Lowest level of a polyomino of 19 squares with free, attractive and hard walls

· · · A · ·
· · B C · ·
D · E F · G
H I J K L M
N O P Q R ·
· · · S · ·

In the union of these 19 unit squares, a particle has the energy ∫|∇ψ|² + ∮αψ², so that ∂ψ/∂n + αψ = 0 on the boundary. Here α = ∞ (hard, ψ = 0) along the top of I and the top of A; α = −0.5 along the right of S, the right of ACF and the left of G; and α = 0 (free, or Neumann) on every other wall. Bound the lowest eigenvalue λ, in the continuum, and decide its sign. How does λ respond to a change of one wall?

Bounds are rounded outwards (lower ones down, upper ones up). Gaps come from the printed numbers.

Along a straight run of squares, the energy per unit probability is at least the lowest level of an interval with the same length and end coefficients.

direction | runs | length | α at the ends | level ≥
along x | A, G, S | 1 | −0.5, 0 | −0.596
along x | BC, EF | 2 | −0.5, 0 | −0.360
along x | D | 1 | 0, 0 | 0
along x | HIJKLM | 6 | 0, 0 | 0
along x | NOPQR | 5 | 0, 0 | 0
along y | ACFKQS | 6 | 0, ∞ | 0.068
along y | BEJP | 4 | 0, 0 | 0
along y | DHN | 3 | 0, 0 | 0
along y | GM, LR | 2 | 0, 0 | 0
along y | IO | 2 | 0, ∞ | 0.616

No square's two runs are cheaper than G's, so slicing gives λ ≥ −0.596.

From above, try a piecewise bilinear ψ with these corner values:

 ·  ·  ·  0  0  ·  ·
 ·  ·  3  3  4  ·  ·
 0  0  3  4  6 20 15
 0  0  0  4  7 13 14
 1  1  3  5  8 10 12
 1  2  3  7  9  8  ·
 ·  ·  ·  9 11  ·  ·

Summed over A to S, ∫|∇ψ|² = (76 + 4 + 28 + 0 + 60 + 40 + 156 + 6 + 34 + 82 + 60 + 118 + 52 + 4 + 16 + 64 + 52 + 12 + 48)/6 = 152 and ∫ψ² = (148 + 382 + 664 + 0 + 300 + 1012 + 8718 + 12 + 52 + 364 + 1326 + 3304 + 5428 + 58 + 190 + 760 + 1918 + 2760 + 2940)/36 = 2528/3. The integral of ψ² is 1349/3 where α = −0.5. So λ ≤ −437/5056 ≤ −0.08643.

Hersch's method gives each shared edge its own number p, and adds p∫ψ² over that edge to the energy on one side and −p∫ψ² on the other, which changes nothing in total. Each square then separates into intervals with these Robin coefficients at their ends (α at walls), and λ is at least the lowest square's level. The table gives each interval's two coefficients and its ground state, with rounded constants and coordinates measured within the square, and adds up the exact levels, each rounded down.

square | x ends: ground state | y ends: ground state | level ≥
A | (0, −0.5): cosh(0.772x) | (−0.85, ∞): sin(0.661(1−y)) | −0.596 + 0.436 = −0.160
B | (0, −0.07): cosh(0.268x) | (−0.09, 0): cosh(0.305(1−y)) | −0.072 − 0.093 = −0.165
C | (0.07, −0.5): cosh(0.735x + 0.096) | (−0.21, 0.85): cos(0.615y + 0.33) | −0.540 + 0.378 = −0.162
D | (0, 0): 1 | (−0.15, 0): cosh(0.397(1−y)) | −0.158
E | (0, −0.37): cosh(0.648x) | (0.18, 0.09): cos(0.512y − 0.34) | −0.421 + 0.262 = −0.159
F | (0.37, −0.5): cosh(0.574x + 0.77) | (−0.03, 0.21): cos(0.405y + 0.074) | −0.329 + 0.163 = −0.166
G | (−0.5, 0): cosh(0.772(1−x)) | (0.51, 0): cos(0.659(1−y)) | −0.596 + 0.433 = −0.163
H | (0, 0.17): cos(0.401x) | (−0.39, 0.15): cosh(0.569(1−y) + 0.27) | 0.160 − 0.324 = −0.164
I | (−0.17, −1.27): cosh(1.46x − 0.12) | (−0.24, ∞): sin(1.40(1−y)) | −2.123 + 1.963 = −0.160
J | (1.27, −0.4): sin(0.529x + 0.39) | (−0.24, −0.18): cosh(0.660(1−y) − 0.28) | 0.279 − 0.437 = −0.158
K | (0.4, −0.38): sinh(0.362x + 1.5) | (−0.06, 0.03): cosh(0.179(1−y) + 0.17) | −0.132 − 0.033 = −0.165
L | (0.38, −0.53): cosh(0.608x + 0.73) | (0.22, 0): cos(0.453(1−y)) | −0.370 + 0.204 = −0.166
M | (0.53, 0): cos(0.670(1−x)) | (0, −0.51): cosh(0.781y) | 0.448 − 0.610 = −0.162
N | (0, −0.43): cosh(0.707x) | (0, 0.39): cos(0.587y) | −0.500 + 0.344 = −0.156
O | (0.43, −0.56): cosh(0.622x + 0.85) | (0, 0.24): cos(0.471y) | −0.388 + 0.221 = −0.167
P | (0.56, −0.6): cosh(0.617x + 1.5) | (0, 0.24): cos(0.471y) | −0.381 + 0.221 = −0.160
Q | (0.6, −0.08): cos(0.633x − 0.76) | (−0.51, 0.06): cosh(0.750(1−y) + 0.080) | 0.400 − 0.562 = −0.162
R | (0.08, 0): cos(0.279(1−x)) | (0, −0.22): cosh(0.487y) | 0.077 − 0.238 = −0.161
S | (0, −0.5): cosh(0.772x) | (0, 0.51): cos(0.659y) | −0.596 + 0.433 = −0.163

Hence λ ≥ −0.167, set by O. Subdividing tightens this. Each row below uses the optimal p on its grid for the lower bound, and Rayleigh–Ritz with piecewise biquadratic functions for the upper one. The best trial state's kinetic energy is 0.202. Graded parts grow as 1:3:5:… from both ends.

parts per side | numbers p | functions | lower | upper | gap/kinetic energy | time
1 | 24 | 99 | −0.162 | −0.125 | 18% | 9 ms
2 equal | 124 | 351 | −0.150 | −0.130 | 9.9% | 20 ms
4 graded | 552 | 1311 | −0.1407 | −0.1339 | 3.4% | 60 ms
8 graded | 2320 | 5055 | −0.1373 | −0.1348 | 1.2% | 0.2 s
16 graded | 9504 | 19839 | −0.13607 | −0.13520 | 0.43% | 1.2 s

The attraction pulls λ below zero, which the bilinear trial state is the first to prove.

With a single wall changed, the same two methods give these enclosures of λ, for seven of the 20 walls.

wall | α | lower | upper
top of I | ∞ → 0 | −0.1593 | −0.1590
top of A | ∞ → 0 | −0.2755 | −0.2738
right of ACF | −0.5 → 0 | −0.1154 | −0.1142
left of G | −0.5 → 0 | −0.0414 | −0.0388
right of S | −0.5 → 0 | −0.1069 | −0.1055
top of L | 0 → ∞ | 0.0805 | 0.0903
right of GM | 0 → ∞ | 0.0082 | 0.0117